Free energy of a spin-1/2 Heisenberg cluster of seven sites

Quantum spins a, b, c, d, e, f, g of size 1/2 have H = ΣJ S·S′ = a·b + b·d + b·e + 2 (c·g + d·g + e·f). With ħ and Boltzmann's constant 1, bound F = −T ln Z at T = 1.

Bounds are rounded outwards (lower ones down, upper ones up), and the gaps between them come from the printed numbers.

There are 2⁷ = 128 states. With X = S(S + 1) = 3/4, the means mₙ of Hⁿ over them are m₁ = 0, m₂ = ΣJ²XX′/3 = (3×(3/4)² + 3×4×(3/4)²)/3 = 45/16 and, with no triangles, m₃ = −ΣJ³XX′/6 = −(3×(3/4)² + 3×8×(3/4)²)/6 = −81/32. Exact integer traces give the next ones as 5121/256, −12435/256, 967773/4096, −6827919/8192.

Adding angular momenta, b·(a + d + e) ≥ −5/4, 2 g·(c + d) ≥ −2 and 2 e·f ≥ −3/2, so H ≥ −19/4. Parallel spins give the ceiling 9/4.

Z/128 is the mean over the spectrum of φ(x) = exp(−x), whose derivatives alternate in sign. A Gauss, Radau or Lobatto rule replaces the spectrum by a few weighted nodes with the same first K moments. It fixes none, one or both of those two ends as nodes, and the others are the roots of an orthogonal polynomial. By Hermite's remainder it overestimates Z if it has a node at −19/4, and otherwise underestimates it.
K = 2: Radau gives (45/406) φ(−19/4) + (361/406) φ(45/76) ≈ 12.811 + 0.492, so F ≥ −7.441.
   Radau gives (9/14) φ(−5/4) + (5/14) φ(9/4) ≈ 2.2438 + 0.0376, so F ≤ −5.676.
K = 3: Lobatto gives (19/364) φ(−19/4) + (686/1027) φ(−4/7) + (619/2212) φ(9/4) ≈ 6.033 + 1.183 + 0.029, so F ≥ −6.833.
   Gauss, from the roots of 80x² + 72x − 225, gives 0.3704 φ((−9 − 3√134)/20) + 0.6296 φ((−9 + 3√134)/20) ≈ 3.298 + 0.174, so F ≤ −6.096.
K = 4: Radau, from the roots of 9904x² − 1696x − 21573, gives 0.029923 φ(−19/4) + 0.46506 φ(−1.3927) + 0.5050 φ(1.564) ≈ 3.459 + 1.872 + 0.106, so F ≥ −6.546.
   Radau, from the roots of 304x² + 832x − 157, gives 0.2012 φ(−2.914) + 0.5843 φ(0.1772) + (349/1627) φ(9/4) ≈ 3.708 + 0.489 + 0.023, so F ≤ −6.291.
K = 5: Lobatto, from the roots of 2640x² + 3656x − 3403, gives 0.020067 φ(−19/4) + 0.30714 φ(−2.0223) + 0.4945 φ(0.6374) + 0.1783 φ(9/4) ≈ 2.319 + 2.321 + 0.261 + 0.019, so F ≥ −6.446.
   Gauss, from the roots of x³ + 2.389x² − 4.962x − 4.188, gives 0.1100 φ(−3.471) + 0.4857 φ(−0.6835) + 0.4043 φ(1.765) ≈ 3.539 + 0.962 + 0.069, so F ≤ −6.371.
K = 6: Radau, from the roots of x³ + 0.920877x² − 4.71077x − 0.990062, gives 0.014327 φ(−19/4) + 0.187494 φ(−2.59133) + 0.45335 φ(−0.2038) + 0.34483 φ(1.874) ≈ 1.656 + 2.503 + 0.556 + 0.053, so F ≥ −6.414.
   Radau, from the roots of x³ + 4.0792x² − 0.33697x − 5.0612, gives 0.069077 φ(−3.8207) + 0.37758 φ(−1.287) + 0.40536 φ(1.029) + 0.14798 φ(9/4) ≈ 3.152 + 1.368 + 0.145 + 0.016, so F ≤ −6.395.

Twenty traces took <0.01 s. Gaps are relative to −T ln 128 − F, which is 1.55 at the last row's midpoint, and K = 11 is skipped.
K | F ≥ | F ≤ | gap
6 | −6.414 | −6.395 | 1.2%
7 | −6.4056 | −6.4015 | 0.26%
8 | −6.40377 | −6.40300 | 0.050%
9 | −6.40343 | −6.40329 | 0.0090%
10 | −6.403366 | −6.403344 | 0.0014%
12 | −6.40335306 | −6.40335268 | 2.5×10⁻⁵%
For the lower bound at K = 6, the bond-by-bond floor −27/4 gives −6.448, and the floor −4.48 from a certified diagonalization gives −6.410.

Lieb's coherent-state bounds put Z/128 between those of classical spins of lengths S and S + 1. On this tree they are products of sinh(u)/u over bonds, where u is |J|/T times the two lengths. The shorter spins have u = 1/4 (×3), 1/2 (×3) and the longer ones 9/4 (×3), 9/2 (×3), so −13.97 ≤ F ≤ −5.00.

The susceptibility has χT = tr M²e^(−H/T)/Z, with M = ΣSᶻ. The same rules bound that trace, on the spectrum weighted by M², and it is divided by the opposite bound on Z. The mean of M² over all states is ΣX/3 = 7/4, that of M²H is (2/9)ΣJXX′ = 9/8, and higher powers of H give 299/64, 231/64, 24103/1024, −1161/2048. With K = 12:
T | F ≥ | F ≤ | χT ≥ | χT ≤
4 | −19.783 | −19.782 | 1.465 | 1.466
2 | −10.483 | −10.482 | 1.193 | 1.194
1 | −6.404 | −6.403 | 0.782 | 0.783
1/2 | −5.021 | −5.020 | 0.425 | 0.426
1/4 | −4.68 | −4.65 | 0.25 | 0.30